Weighted cluster bounds for the Hubbard model on a chain with triangles, pentagons and five sites per cell at n = 3/2

Spin-½ electrons move on an infinite one-dimensional lattice with sites A, B, C, D and E in each cell. Each cell's bonds, with the far end's cell offset in brackets, are of four types:
  α: A–B, A–D, B–C, C–D
  β: A–C
  γ: D–E, B–E(1)
  δ: E–E(1)
Coordination numbers are 3 for A, B, C and D, and 4 for E.

  H = −Σ_bonds t T_ij + Σ_sites U d_i,

with T_ij = Σ_σ (c†_iσ c_jσ + h.c.), n_i = n_i↑ + n_i↓ and d_i = n_i↑ n_i↓. Here t = 1 and U = 4. There are n = 3/2 electrons per site, or 15/2 per cell, and e is the ground-state energy per site. How well do clusters of 2 to 8 sites, and stars, bound e from below?

Bounds are rounded outwards (lower ones down, upper ones up), and levels are rounded down unless marked “about”. Unless stated otherwise, gaps and percentages come from the printed numbers.

Single bonds. Sharing each site's terms equally among its bonds writes H − μ Σ n_i, with μ = 7, as a sum of two-site operators h.
  α, 4 per cell (1 = A, 2 = B): h = −T_12 + (4/3)(d_1 + d_2) − (7/3)(n_1 + n_2). With N = 0 to 4 electrons the lowest levels are 0, −10/3, −4 − (2/3)√10 ≥ −6.1082, −20/3 and −20/3.
  β, 1 per cell (1 = A, 2 = C): the same h as α.
  γ, 2 per cell (1 = D, 2 = E): h = −T_12 + (4/3) d_1 + d_2 − (7/3) n_1 − 1.75 n_2. The levels are 0, −37/12, −5.6068, −119/24 − 0.125√65 ≥ −5.9662 and −35/6.
  δ, 1 per cell (1 = E, 2 = E): h = −T_12 + (d_1 + d_2) − 1.75(n_1 + n_2). The levels are 0, −2.75, −3 − 0.5√17 ≥ −5.0616, −5.25 and −5.
A cell has ⟨Σ n_i⟩ = 7.5, so e ≥ [4 × (−6.6667) − 6.6667 + 2 × (−5.9662) − 5.25 + 7 × 7.5]/5 ≥ 0.3968.

Stars. Give each site its own terms, with μ = 4.5, and half of each of its bonds. Its neighbours then enter through a single orbital 2, with hopping ½√(Σt²).
  A and C: Σt² = 3 × 1², so h = −√0.75 T_12 + 4 d_1 − 4.5 n_1, with lowest levels 0, −2.25 − 0.25√93 ≥ −4.6610, −6.1042, −4.75 − 0.25√13 ≥ −5.6514 and −5 for N = 0 to 4.
  B and D: Σt² = 3 × 1², so h = −√0.75 T_12 + 4 d_1 − 4.5 n_1, with lowest levels 0, −2.25 − 0.25√93 ≥ −4.6610, −6.1042, −4.75 − 0.25√13 ≥ −5.6514 and −5 for N = 0 to 4.
  E: Σt² = 4 × 1², so h = −T_12 + 4 d_1 − 4.5 n_1, with lowest levels 0, −2.25 − 0.25√97 ≥ −4.7123, −6.3253, −4.75 − 0.25√17 ≥ −5.7808 and −5 for N = 0 to 4.
So e ≥ [2 × (−6.1042) + 2 × (−6.1042) − 6.3253 + 4.5 × 7.5]/5 ≥ 0.6015.

Upper bounds come from trial states. Uncorrelated sites, filled at random so as to minimize just the on-site terms, have energy 2. A Hartree–Fock state in a doubled cell (local spins up to 0.28, hardly any net spin) gives e ≤ 1.2200. Matrix-product states of bond dimension 16, 40 and 100 give e ≤ 1.1769, 1.1699 and 1.1606. A gap is the distance from a lower bound to 1.1606, relative to the energy 2 − 1.1606 = 0.8394 gained over the uncorrelated sites.

Anderson's clusters. Averaging a ground state over the lattice's symmetries keeps its energy and gives equivalent terms equal means. The equivalent sites are A ~ C and B ~ D. So if a cluster operator h has the same total coefficient, for each type of term, as one cell of H − μ Σ n_i, then 5e − 7.5μ = ⟨h⟩, which is at least the lowest level λ of h over all sectors of particle number and Sᶻ. Each bound has its own best μ, and a cluster's means refer to a mixture of the lowest states of h with the right density. Several clusters (I, II, …) may share h, and then their λ add. In equal sharing, each of them counts once for every symmetric copy that it has per cell. The table gives the lower bound on e when each total is shared equally, and when the shares are optimized. Sites are named by position, so B1 is site B of cell 1.
row | sites | shape | bonds | largest sector | equal weights | optimized | gap | seconds
(a) | A0 B0 C0; B0 E0 E1 | triangle; path | 2α 1β; 1γ 1δ | 9 | 0.7541 | 0.8082 | 42% | <0.1
(b) | A0 B0 C0 E1; B0 D0 E0 E1 | triangle, one dangling site; path | 2α 1β 1γ; 2γ 1δ | 36 | 0.7428 | 0.8977 | 31% | 0.1
(c) | A0 B0 C0 E1; B0 E0 D1 E1 | triangle, one dangling site; star | 2α 1β 1γ; 2γ 1δ | 36 | 0.7009 | 0.9172 | 29% | 0.1
(d) | A0 B0 C0 E0 E1 | triangle, two dangling sites | 2α 1β 1γ 1δ | 100 | 0.9059 | 0.9516 | 25% | 0.1
(e) | A0 B0 C0 D0 E0 E1 | two triangles, two 5-rings | 4α 1β 2γ 1δ | 400 | 1.0810 | 1.0810 | 9.5% | 0.1
(f) | A0 B0 C0 D0 E0 D1 E1 | two triangles, two 5-rings, one dangling site | 4α 1β 3γ 1δ | 1225 | 1.0155 | 1.0906 | 8.3% | 1
(g) | B0 A1 B1 C1 D1 E1 D2 E2 | two triangles, two 5-rings, two dangling sites | 4α 1β 4γ 1δ | 4900 | 0.9821 | 1.0944 | 7.9% | 4
(h) | A0 B0 C0 D0 E0 D1 E1 E2 | two triangles, two 5-rings, two dangling sites | 4α 1β 3γ 2δ | 4900 | 1.0040 | 1.1047 | 6.7% | 8
With equal weights (b), (c), (f), (g) and (h) each lose to some smaller cluster. Optimized, (f) with 7 sites beats every equal-weight row.

Number the sites as listed, from 1. Row (a) has bonds α 12 23, β 13 in I and γ 13, δ 23 in II. Its optimized weights, at μ = 5.18, round to
  h on I = −4(T_12 + T_23)/2 − T_13 + 8(d_1 + d_3)/2 + 2.94 d_2 − 10.36(n_1 + n_3)/2 − 4.78 n_2.
  h on II = −2 T_13 − T_23 + 5.06 d_1 − 0.23 d_2 + 4.23 d_3 − 5.58 n_1 − 0.17 n_2 − 5.01 n_3.
With 0, 1, 2, … electrons the lowest levels are about 0.00, −8.39, −15.85, −19.00, −20.166, −20.164, −19.34 on I; 0.00, −7.38, −13.07, −14.10, −14.645, −14.06, −12.46 on II. The proved minima give e ≥ [−20.1664 − 14.6448 + 5.18 × 7.5]/5 ≥ 0.8077. A separate certificate, not shown, has less rounded coefficients, and its own minima over all particle numbers give 0.8082.

Row (c) has bonds α 12 23, β 13, γ 24 in I and γ 14 34, δ 24 in II. Its optimized weights, at μ = 5, round to
  h on I = −4(T_12 + T_23)/2 − T_13 − 0.33 T_24 + 8(d_1 + d_3)/2 + 5.81 d_2 − 0.23 d_4 − 10(n_1 + n_3)/2 − 8.13 n_2 − 0.05 n_4.
  h on II = −1.67(T_14 + T_34)/2 − T_24 + 2.19(d_1 + d_3)/2 + 0.87 d_2 + 3.36 d_4 − 1.87(n_1 + n_3)/2 − 0.78 n_2 − 4.17 n_4.
The levels are about 0.00, −10.09, −18.23, −21.55, −23.18, −23.33, −23.505, −23.505, −22.78 on I; 0.00, −4.78, −7.63, −8.48, −9.22, −9.411, −9.411, −8.50, −7.22 on II. The proved minima give e ≥ [−23.5047 − 9.4111 + 5 × 7.5]/5 ≥ 0.9168. A separate certificate with less rounded coefficients gives 0.9172.

Row (d) has bonds α 12 23, β 13, γ 25, δ 45. Its optimized weights, at μ = 4.84, round to
  h = −4(T_12 + T_23)/2 − T_13 − 2 T_25 − T_45 + 8(d_1 + d_3)/2 + 8 d_2 + 0.47 d_4 + 3.53 d_5 − 9.68(n_1 + n_3)/2 − 9.68 n_2 − 0.43 n_4 − 4.41 n_5.
The levels are about 0.00, −11.62, −20.21, −24.91, −28.57, −30.78, −31.514, −31.543, −31.540, −30.44, −28.40. The proved minimum gives e ≥ [−31.5430 + 4.84 × 7.5]/5 = 0.9514. A separate certificate with less rounded coefficients gives 0.9516.

Row (g) has bonds α 23 25 34 45, β 24, γ 16 38 56 78, δ 68. In its certificate, at μ = 5.05, h is the sum over rows of the coefficient times the average of the operators.
operators | equal share | mean at equal shares (uncertified) | optimized coefficient, rounded
T_ij on γ bonds, total −2:
  T_16, T_78 | 1/2 | 0.78 | −0.2
  T_38, T_56 | 1/2 | 0.68 | −1.8
d_i on B and D, total 8:
  d_1, d_7 | 1/2 | 0.78 | 0.12
  d_3, d_5 | 1/2 | 0.39 | 7.88
n_i on B and D, total −10.1:
  n_1, n_7 | 1/2 | 1.78 | −0.09
  n_3, n_5 | 1/2 | 1.32 | −10.01
The terms that leave no choice add −4(T_23 + T_25 + T_34 + T_45)/4 − T_24 − T_68 + 8(d_2 + d_4)/2 + 4(d_6 + d_8)/2 − 10.1(n_2 + n_4)/2 − 5.05(n_6 + n_8)/2.
The levels are about 0.00, −7.67, −14.67, −19.38, −23.21, −26.52, −29.44, −31.61, −32.19, −32.30, −32.373, −32.400, −32.404, −32.34, −32.13, −31.40, −30.50. The proved minimum gives e ≥ [−32.4045 + 5.05 × 7.5]/5 = 1.0941. A separate certificate with less rounded coefficients gives 1.0944. Equal weights let ⟨n_1⟩ exceed ⟨n_3⟩ by 0.46, and the optimum brings both to about 1.44.

Reweighting (g) gains 0.1123, or 63% of its gap at equal weights. By the unrounded bounds of separate runs, reweighting only n_i gives 51% of that gain, only d_i gives 43% and only T_ij gives 1%. Reweighting all but n_i gives 63%, all but d_i gives 76% and all but T_ij gives 58%.

The gap 0.0662 of (g) splits among the terms of H by the difference of their uncertified means:
term | coefficient per site | mean in the bound | in the best trial state | part of the gap
T_ij on α bonds | −0.8 | 0.6864 | 0.7600 | −0.059
T_ij on β bonds | −0.2 | −0.4954 | −0.5324 | 0.007
T_ij on γ bonds | −0.4 | 0.8572 | 0.7350 | 0.049
T_ij on δ bonds | −0.2 | 1.1310 | 0.6809 | 0.090
d_i on A and C | 1.6 | 0.6756 | 0.6294 | −0.074
d_i on B and D | 1.6 | 0.4711 | 0.4573 | −0.022
d_i on E | 0.8 | 0.3485 | 0.4421 | 0.075

Result: 1.1047 ≤ e ≤ 1.1606, a gap of 6.7%. The lower bound comes from row (h), by a separate certificate that is not shown. The best mean-field energy found, 1.2200, is too high by 0.0594 to 0.1153.